Spin-polarized electrons in the n = 0 Landau level at ν = 3/5 with Thomas–Fermi repulsion: bounds in the thermodynamic limit

Spin-polarized electrons are restricted to the n = 0 Landau level of the infinite plane, at filling ν = 3/5. In units of the magnetic length ℓ and e²/ℓ, the potential's Fourier transform is 2πf(q)/q with f = q/(2 + q), the level's form factor is F(q) exp(−q²/4) with F = 1, and a uniform background cancels the q = 0 term. Bound e, the least energy per particle of a translation-invariant state.

Bounds are rounded outwards (lower ones down, upper ones up). Gaps come from the printed numbers.

A full level has the exchange energy −X, with X = ½∫ f F² exp(−q²/2) dq ≈ 0.159793 (rounded up), and uniform Hartree–Fock has e₀ = −νX ≈ −0.09588. Fourier components b_G of the local filling add Σ b_G² U(G)/(2ν), where U is the direct minus the exchange potential. These periodic states (the crystals are triangular), averaged over translations, bound e from above. Each shows its first shells with |b_G| > 0.002, with U at the unrounded G, and r collects the other shells and the rounding.
Stripes of wave number 1.65, G ≈ 1.65, 3.30, 4.95: e₀ + (5/6)·[2·0.303²·(−0.038) + 2·0.094²·(−0.010) + 2·0.062²·(−0.002) + r] ≤ −0.10185, with r ≈ 5×10⁻⁶.
Hole crystal, G ≈ 1.70, 2.95, 3.41: e₀ + (5/6)·[6·0.193²·(−0.038) + 6·0.048²·(−0.014) + 6·0.018²·(−0.009) + r] ≤ −0.10313, with r ≈ −1×10⁻⁶.
Two-hole bubbles, G ≈ 1.20, 2.09, 2.41: e₀ + (5/6)·[6·0.177²·(−0.026) + 6·0.012²·(−0.032) + 6·0.042²·(−0.025) + r] ≤ −0.100, with r ≈ −0.0004.
Three-hole bubbles, G ≈ 0.98, 1.70, 1.97: e₀ + (5/6)·[6·0.174²·(−0.008) + 6·0.019²·(−0.038) + 6·0.047²·(−0.035) + r] ≤ −0.097, with r ≈ −0.0005.

The pair projector on relative angular momentum m has the Fourier transform 4π L_m(q²) exp(−q²/2), with Laguerre's L_m. A positive-definite interaction costs at least its Hartree energy less its self-energy, which for that projector is ν − (−1)^m per particle. Pairs with even m don't occur, so their energies can be changed freely, and the others can be lowered. So add any pair energies w_m with w_m ≤ 0 for odd m and P(q) = f F² + 2q Σ w_m L_m(q²) ≥ 0 for q ≥ 0. As hole pairs can't be negative, the number of pairs per particle at each odd m is also at least 2(2ν − 1)/ν = 2/3. Then e ≥ −X − (2/5) Σ_even w_m + (14/15) Σ_odd w_m.
With w₀, …, w₂ = −0.15251, −0.00935, 0, Σ w_m L_m(x) = −0.16186 + 0.00935 x, at x = q². An exact root count shows P ≥ 0, with a local minimum of 9.8×10⁻⁷ at q ≈ 1.83. So e ≥ −0.159793 + (−2/5)·(−0.15251) + (14/15)·(−0.00935) ≥ −0.10752.
With w₀, …, w₄ = −0.1587, −0.0119, −0.0015, 0, 0.0002, Σ w_m L_m(x) = −0.1719 + 0.0141 x − 0.0003 x²/2! − 0.0008 x³/3! + 0.0002 x⁴/4!, at x = q². An exact root count shows P ≥ 0, with local minima of 0.00032 at q ≈ 1.70 and 0.0019 at q ≈ 3.00. So e ≥ −0.159793 + (−2/5)·(−0.16) + (14/15)·(−0.0119) ≥ −0.10690.

The table gives the best such bound, with w_m to six places, as more m are used, so its rows are separate certificates that can beat the more coarsely rounded working above. It also describes the dual optimum (uncertified): the rings where P = 0, which carry all its structure factor, and its pairs per particle in each channel, which would be 6/5 without correlations.
m ≤ | e ≥ | gap | first rings, q | pairs, m = 1, 3, … | time
0 | −0.15980 | 782% | – | – | 80 ms
2 | −0.10752 | 61% | 1.82 | 0.67 | 70 ms
4 | −0.10686 | 51% | 1.71, 3.01 | 0.67, 1.26 | 60 ms
6 | −0.10686 | 51% | 1.72, 3.01 | 0.67, 1.26, 2.48 | 0.2 s
8 | −0.10686 | 51% | 1.71, 3.01 | 0.67, 1.26, 2.46, 0.67 | 0.1 s
12 | −0.10680 | 51% | 1.68, 2.50, 3.17 | 0.67, 1.35, 2.11, 0.71 | 0.2 s
20 | −0.10680 | 51% | 1.68, 2.49, 3.16 | 0.67, 1.35, 2.11, 0.71 | 0.3 s
32 | −0.10679 | 50% | 1.67, 2.33, 2.75 | 0.67, 1.35, 2.08, 0.72 | 0.5 s
So −0.10679 ≤ e ≤ −0.10313, with the lower bound from the row m ≤ 32, whose own certificate isn't printed. Gaps are shares of e₀ − (−0.10313) = 0.00725, and include the trial state's error.

Other fillings, with m ≤ 20:
ν | e ≥ | e ≤ | best state tried
1/6 | −0.03672 | −0.03624 | electron crystal
1/4 | −0.05322 | −0.05160 | electron crystal
1/3 | −0.06867 | −0.06505 | electron crystal
2/5 | −0.08030 | −0.07480 | electron crystal
1/2 | −0.09636 | −0.08854 | electron crystal